Lower bounds from spin-reflection positivity for a C₁₂H₁₂ hydrocarbon with one square in the Hubbard model

The molecule is C₁₂H₁₂, with the SMILES C=CC(=C)C=CC1=CC(C=C)=C1. Its 12 carbons, numbered in that order, have one π orbital each, and the 12 bonds are 1–2–3–4, 5–6–…–11, 3–5, 7–12 and 9–12. The Hamiltonian is H = −t Σ hᵢⱼ + U Σ nᵢ↑nᵢ↓, where hᵢⱼ = Σσ (c†ᵢσ cⱼσ + h.c.) hops along a bond. Here t = 1 and U = 3, so energies are in units of t.

E(M) is the lowest energy of this finite lattice model with 12 π electrons and Sᶻ = M, that is, with total spin at least M. We certify these energies and the spin gap.

Bounds are rounded outwards (lower ones down, upper ones up), unless marked ≈. Differences and percentages come from the printed numbers, and errors marked < are rounded up.

Atoms 1, 3, 6, 8, 10 and 12 form one sublattice, against six in the other, and we start from half the difference, M = 0. Exchange particles and holes for the down spins, with a sign on one sublattice. A state becomes a 924×924 matrix W, indexed by the occupations a of six up electrons and b of six down holes. H acts as L(W) = TW + WT + D∘W, where T is the spinless hopping, ∘ multiplies entries, and D(a, b) = 18 − 3a·b. The cross term is minus a Gram matrix.

Replacing a Hermitian W by |W| can't raise that term and changes no other, so some lowest state has W₀ ⪰ 0 (Lieb). If W ≻ 0 and L(W) ⪰ eW, then E(0) tr(W₀W) = tr(W₀L(W)) ≥ e tr(W₀W). This matrix form of Barta's bound needs only 924×924 factorizations for 853,776 amplitudes. The Hückel levels are ±2.305, ±1.923, ±1.347, ±0.918, ±0.577 and 0 (twice). W = 1 has L(W) = 2T, so the lowest six give e ≈ 2×(−7.070) = −14.140. The best determinant found gives −6.80508 and a converged Lanczos vector −7.88841. Errors below are measured from the latter, as shares of the correlation energy between the two, 1.08333.

The matrix exp(−βT) is a projected spin-density-wave state, and multiplying its entries by exp(−gD), a Gutzwiller factor, keeps it positive. With tr W² = 1 and δ = 10⁻⁷ added to the diagonal, the largest e and the Rayleigh quotient bracket E(0) (a dash is below −100):

β | g = 0 | g = 0.05 | g = 0.1 | g = 0.2 | g = 0.3
0.3 | [−9.9, −5.5] | [−10.3, −5.0] | [−10.7, −4.5] | [−11.4, −3.6] | [−12.0, −2.8]
0.5 | [−12.0, −6.7] | [−9.0, −6.5] | [−9.4, −6.2] | [−10.3, −5.3] | [−11.0, −4.2]
0.7 | [−42, −7.05] | [−13.7, −7.16] | [−8.66, −7.04] | [−9.5, −6.3] | [−10.3, −5.3]
1.5 | [–, −6.4] | [−49, −7.09] | [−20, −7.51] | [−9.0, −7.62] | [−9.5, −6.98]
3 | [–, −5.8] | [−67, −6.6] | [−32, −7.26] | [−17.3, −7.68] | [−13.7, −7.26]
10 | [–, −5.6] | [−93, −6.5] | [−58, −7.13] | [−33, −7.59] | [−26, −7.23]

The best lower bound here, at β = 0.7 and g = 0.1, errs by 71%, and the best upper bound, at β = 3 and g = 0.2, by 19%. The latter state's own lower bound is worse than that of W = 1. Lanczos vectors grown from W = 1 needn't be positive, so δ is tuned for their lower bounds.

steps | least eigenvalue of W | δ | E(0) ≥ | error | E(0) ≤ | error
4 | −0.02 | 0.03 | −10.06 | 200% | −6.529 | 125%
8 | −0.009 | 0.03 | −9.35 | 135% | −7.652 | 22%
12 | −0.008 | 0.1 | −10.97 | 284% | −7.852 | 3.4%
16 | −0.001 | 0.01 | −10.45 | 236% | −7.8845 | 0.36%
24 | −8×10⁻⁵ | 0.001 | −9.19 | 120% | −7.88837 | 0.0037%
32 | −7×10⁻⁶ | 10⁻⁴ | −8.50 | 56% | −7.88841 | <0.0010%

After 92 Lanczos steps, W's eigenvalues begin 0.559, 0.559, 0.213, 0.213 and 0.174, and six of the 924 are below 10⁻⁷. With δ = 10⁻⁹ it proves −7.88842 ≤ E(0) ≤ −7.88841, in 10 s. Other sectors go the same way.

M | size of W | free electrons | E(M) ≥ | E(M) ≤ | E(M) − E(M − 1)
0 | 924 | −14.140 | −7.8885 | −7.8884 | –
1 | 792 | −14.140 | −7.7389 | −7.7388 | [0.1495, 0.1497]
2 | 495 | −12.986 | −7.1116 | −7.1115 | [0.6272, 0.6274]
3 | 220 | −11.150 | −6.1750 | −6.1749 | [0.9365, 0.9367]
4 | 66 | −8.456 | −4.7010 | −4.7009 | [1.4739, 1.4741]
5 | 12 | −4.610 | −2.5722 | −2.5721 | [2.1287, 2.1289]
6 | 1 | 0.000 | 0.0000 | 0.0000 | [2.5721, 2.5722]

So the ground state is a singlet, and the lowest state of higher spin is 0.1495 to 0.1497 above it, against 0.000 for free electrons.